Boundary terms in a cluster bound for the periodic Anderson model on the anisotropic triangular lattice at n = 3

Spin-½ electrons move on an infinite two-dimensional lattice. Each site i also has a second orbital, labelled i′. The bond vectors, in the lattice basis, are of two types:
  α (sides): (1,0), (0,1), with t = 1
  β (one diagonal): (1,1), with t = 0.3
Each site has six bonds.

  H = −Σ_bonds t T_ij + Σ_sites [U₂ d_i′ + ε′ n_i′ − v T_ii′],

with T_ij = Σ_σ (c†_iσ c_jσ + h.c.), n_i = n_i↑ + n_i↓ and d_i = n_i↑ n_i↓. Here U₂ = 4, ε′ = −1 and v = 1.5. There are n = 3 electrons per site, and e is the ground-state energy per site.

Take the cluster 00 01 11, with sites numbered 1 to 3 in that order. Sites are named by position, so 10 is the site at (1,0). Which equalities between the means of equivalent operators raise its lower bound on e most, once the weights of H's own terms are optimized?

Bounds are rounded outwards (lower ones down, upper ones up). Gaps and percentages come from the printed numbers.

Averaging a ground state over the lattice's symmetries keeps its energy and gives equivalent terms equal means. So if a cluster operator h has the same total coefficient, for each type of term, as one cell of H − μ Σ (n_i + n_i′), then e − 3μ = ⟨h⟩, which is at least the lowest level λ of h over all sectors of particle number and Sᶻ. Each bound has its own best μ, and a cluster's means refer to a mixture of the lowest states of h with the right density. The cluster has the bonds α 12 23, β 13. Equal weights give
  h = −0.5(T_11′ + T_22′ + T_33′) − (T_12 + T_23) − 0.3 T_13 + (4/3)(d_1′ + d_2′ + d_3′) − (1/3)(n_1′ + n_2′ + n_3′) − μ[(1/3)(n_1 + n_1′ + n_2 + n_2′ + n_3 + n_3′)],
and e ≥ −2.4971 at μ ≈ 3.15. The largest sector has 400 states. Some of the means that should agree are (uncertified)
  d_1′ 0.480, d_2′ 0.654;
  n_1′ 1.473, n_2′ 1.643;
  T_11′ 0.805, T_22′ 1.018;
  n_1 1.585, n_2 1.240.
The optimized weights, at μ = 3.32, round to
  h = −1.09(T_11′ + T_33′)/2 − 0.41 T_22′ − 2(T_12 + T_23)/2 − 0.3 T_13 + 2.29(d_1′ + d_3′)/2 + 1.71 d_2′ − 2.77(n_1′ + n_3′)/2 − 1.55 n_2′ − 1.77(n_1 + n_3)/2 − 1.55 n_2.
With 0, 1, 2, … electrons the lowest levels are about 0.00, −2.94, −5.89, −7.53, −9.12, −10.55, −11.60, −12.26, −12.333, −12.347, −12.22, −11.78, −11.28. The proved minimum gives e ≥ −12.3471 + 3.32 × 3 = −2.3871.

Upper bounds come from trial states. Uncorrelated sites, filled at random so as to minimize just the on-site terms, have energy about −1.6213. A Hartree–Fock state in a doubled cell (local spins up to 0.34 per orbital, hardly any net spin) gives e ≤ −1.8574. Separate strips holding 11/15 of the bonds, in matrix-product states of bond dimension 50, give e ≤ −1.8083. A gap is the distance from a lower bound to −1.8574, relative to the energy −1.6213 + 1.8574 = 0.2361 gained over the uncorrelated sites.

If operators F and G are equivalent in the lattice, a multiple of F − G may be added to h, and the best one forces ⟨F⟩ = ⟨G⟩. Below, operators are averaged over the permutations generated by (1 3). We write S_i for the spin at i, X_ij = Σ_σ (c†_iσ c_jσ + h.c.) n_i,−σ, Y_ij = Σ_σ (c†_iσ c_jσ + h.c.)(n_i,−σ − n_j,−σ)² and R_kij = c†_k↑ c†_k↓ (c_i↓ c_j↑ + c_j↓ c_i↑) + h.c. For the five types of operator whose means disagree most, among simple ones on up to three orbitals, imposing just the most violated relation gives
  n_2′ T_1′2 − n_1′ T_12′, with mean 0.282: e ≥ −2.3219;
  n_1 T_1′2 − n_2 T_12′, with mean 0.241: e ≥ −2.3154;
  T_1′2 − T_12′, with mean 0.178: e ≥ −2.3079;
  X_1′2 − X_2′1, with mean 0.170: e ≥ −2.3123;
  Y_22′ − Y_11′, with mean 0.113: e ≥ −2.3582.
Each step below makes such trials and keeps the best, reoptimizing all coefficients. An arrow is a translation, and ~ another symmetry.
step | F | G | their sites | ⟨F⟩, ⟨G⟩ before | both after | lower bound | its rise as a share of the starting gap
1 | T_1′2 | T_12′ | 00 01 ~ 00 01 | −0.555, −0.733 | −0.657 | −2.3079 | 15%
2 | n_2′ d_2 | n_1′ d_1 | 01 → 00 | 0.727, 0.675 | 0.723 | −2.3037 | 0.8%
3 | X_2′1′ | X_1′2′ | 01 00 ~ 00 01 | 0.475, 0.462 | 0.471 | −2.3022 | 0.3%
4 | R_212′ | R_11′2 | 01 00 ~ 00 01 | 0.213, 0.199 | 0.208 | −2.3016 | 0.1%
5 | R_2′12 | R_1′12 | 01 00 ~ 00 01 | −0.081, −0.086 | −0.081 | −2.3004 | 0.2%
6 | n_2′ S_1·S_1′ | n_1′ S_2·S_2′ | 01 00 ~ 00 01 | −0.140, −0.147 | −0.146 | −2.3002 | 0.04%
7 | n_1 T_1′2′ | n_2 T_1′2′ | 00 01 ~ 01 00 | 0.946, 0.943 | 0.944 | −2.3002 | 0%

Optimizing the weights of H's terms imposes 4 relations and gives −2.3871. Whole families (on any orbitals, primed or not), with P_ij = c†_i↑ c†_i↓ c_j↓ c_j↑ + h.c. and S_ij = ½ c†_i σ c_j + h.c. (σ being the Pauli matrices), add to that:
family | more relations | lower bound | share of that gap closed
+ X_ij | 6 | −2.3061 | 15%
+ T_ij | 1 | −2.3079 | 15%
+ n_k T_ij | 6 | −2.3115 | 14%
+ d_k T_ij | 6 | −2.3292 | 11%
+ S_k·S_ij | 6 | −2.3329 | 10%
+ Y_ij | 2 | −2.3495 | 7.1%
+ R_kij | 6 | −2.3495 | 7.1%
+ d_k S_i·S_j | 6 | −2.3502 | 7.0%
+ n_k S_i·S_j | 6 | −2.3502 | 7.0%
+ S_i·S_j | 2 | −2.3522 | 6.6%
+ n_i d_j | 6 | −2.3559 | 5.9%
+ d_i d_j | 2 | −2.3564 | 5.8%
+ n_i n_j | 2 | −2.3673 | 3.7%
+ n_k n_i n_j | 2 | −2.3700 | 3.2%
+ P_ij | 2 | −2.3836 | 0.7%
+ d_i | 1 | −2.3847 | 0.5%
+ the families on up to two orbitals together | 24 | −2.3009 | 16%
+ the families on up to three orbitals together | 62 | −2.2998 | 16%
The first eight families' largest mismatches at the optimized weights are X_1′2 −0.481 against X_2′1 −0.651; T_1′2 −0.555 against T_12′ −0.733; n_2′ T_1′2 −0.931 against n_1′ T_12′ −1.213; d_2′ T_1′2 −0.375 against d_1′ T_12′ −0.481; S_2′·S_12 0.172 against S_1′·S_12 0.097; Y_22′ 0.358 against Y_11′ 0.245; R_211′ −0.111 against R_122′ −0.166; d_1 S_1′·S_2 −0.039 against d_2 S_1·S_2′ −0.084.
The last row took 1 s from a warm start, and the seven chosen relations reach 99.5% of its gain over their starting point.

The gap 0.4424 of the best bound splits among the terms of H by the difference of their uncertified means:
term | coefficient per site | mean in the bound | in the best trial state | part of the gap
d_i′ | 4 | 0.5362 | 0.3071 | −0.916
n_i′ | −1 | 1.5246 | 1.2986 | 0.226
T_ii′ | −1.5 | 0.9623 | 0.8170 | 0.218
T_ij on α bonds | −2 | 0.7407 | 0.2935 | 0.894
T_ij on β bonds | −0.3 | −0.0164 | −0.0846 | 0.020

Result: −2.2998 ≤ e ≤ −1.8574, a gap of 187%. The lower bound comes from adding the families on up to three orbitals together, by a separate certificate that is not shown.